CH₃ torsion in (Z)-pent-3-en-1-yne: the A–E splitting

The CH₃ group of (Z)-pent-3-en-1-yne (SMILES C#C/C=C\C) turns about its C–C bond. In cm⁻¹, on 2π-periodic functions,

H = −5.41 d²/dφ² + V, V = 387(1 − cos 3φ)/2 + 2(1 − cos 6φ)/2.

V was fitted to MP2/def2-TZVP energies along a relaxed scan, and F = 5.41 comes from the reduced moment of inertia; the rounded numbers define H.

H mixes the waves exp(imφ) only within a class of m modulo 3. Let E_A and E_E be the lowest levels for m ≡ 0 and m ≡ 1, and bound δ = E_E − E_A. All claims are about this model, not about experiment.

Bounds, including derived ones, are rounded outwards (lower ones down, upper ones up). Widths, ratios and the difference of two Ritz values come from the printed numbers.

With c = cos 3φ, V = 195.5 − 193.5c − 2c² ≥ 0. The positive function exp(bc) has local energy Hψ/ψ = V + 48.69(bc − b²(1 − c²)). At b = 1.3 that is 113.2139 − 130.203c + 80.2861c², least at c = 0.811, so by Barta's inequality both levels are at least 60.42.

In plane waves the diagonal is 5.41m² + 194.5, and m is coupled to m ± 3 by −96.75 and to m ± 6 by −0.5. For E_E keep the 5 waves m = −5, −2, 1, 4, 7, whose diagonal entries are 329.75, 216.14, 199.91, 281.06, 459.59. The lowest eigenvector of this block is about (0.219, 0.590, 0.688, 0.352, 0.088), and gives E_E ≤ 67.18.

Since V ≥ 0 and E_E ≤ 67.2, on the omitted waves H − E_E is at least the diagonal matrix 5.41m² − 67.2, which is 279.04 at m = −8, 473.8 at m = 10, 587.41 at m = −11 and 847.09 at m = 13, and larger beyond. Eliminating them (a Schur complement) therefore takes at most Σₘ H_am H_mb/(5.41m² − 67.2) from the block, as a matrix in a and b. The corners lose 96.75²/279.04 + 0.5²/587.41 = 33.546 at m = −5 and 96.75²/473.8 + 0.5²/847.09 = 19.757 at m = 7; the off-diagonal entries beside them lose 0.173 and 0.102, and the diagonal loses 0.000896 at m = −2 and 0.000528 at m = 4. With 65.11 subtracted from its diagonal, the lowered block has the positive pivots 231.1, 110.4, 49.63, 25.61, 1.0. So E_E ≥ 65.11.

Keeping more waves of least |m| in each class gives:

waves | E_A | E_E | δ | width/final δ | time
1 | ≤ 194.5 | ≤ 200.0 | no bound | – | 1 ms
3 | [39, 80] | [−16, 83] | [−96, 44] | 11000 | 9 ms
5 | [65.56, 66.72] | [65.11, 67.18] | [−1.7, 1.7] | 270 | 20 ms
7 | [65.959, 65.979] | [65.965, 66.009] | [−0.014, 0.050] | 5.1 | 30 ms
9 | [65.96344, 65.96360] | [65.97598, 65.97642] | [0.01238, 0.01298] | 0.048 | 40 ms
11 | [65.96346364, 65.96346427] | [65.9760498, 65.9760521] | [0.0125855, 0.0125885] | 0.00024 | 70 ms
13 | [65.96346370, 65.96346371] | [65.97605011, 65.97605013] | [0.01258640, 0.01258643] | 2.4×10⁻⁶ | 100 ms

With 1 wave the omitted floor, 48.69 at |m| = 3, is not above the rounded upper bound 194.5, so E_A has no Schur bound. Barta's bound misses E_A by 5.5, or 440 times δ, and the Schur bound overtakes it with 5 waves. The two levels' brackets separate with 9 waves. The difference of two Ritz values is no bound: with 7 waves it is 0.030. For (Z)-pent-3-en-1-yne the splitting is 377.33 to 377.34 MHz, 0.00233 of the free rotor's value 5.41 cm⁻¹.

Changing one thing at a time:

change | waves | E_A | δ | lower end/0.01258640
CD₃ (F = 2.78) | 15 | [47.998, 47.999] | [0.0001254, 0.0001255] | 0.00996
CT₃ (F = 1.9) | 19 | [39.932, 39.933] | [4.218×10⁻⁶, 4.219×10⁻⁶] | 0.000335
cos 6φ term dropped | 13 | [65.425, 65.426] | [0.0128215, 0.0128216] | 1.02
coefficient 387 lowered to 330 | 11 | [60.713, 60.714] | [0.02626, 0.02627] | 2.09
coefficient 387 raised to 450 | 13 | [71.328, 71.329] | [0.005868, 0.005869] | 0.466

Without the term in cos 6φ H is Mathieu's operator with q = 387/48.69 ≈ 7.94824. The deep-well formula 292.14·√(2/π)·q^(3/4)·exp(−4√q) gives 0.01397, which is 1.09 times the certified 0.0128215.

Gaps and ratios use the printed bounds unless stated. Intermediate decimals and uncertified values are each rounded from full precision. The final splitting is the row with 13 waves.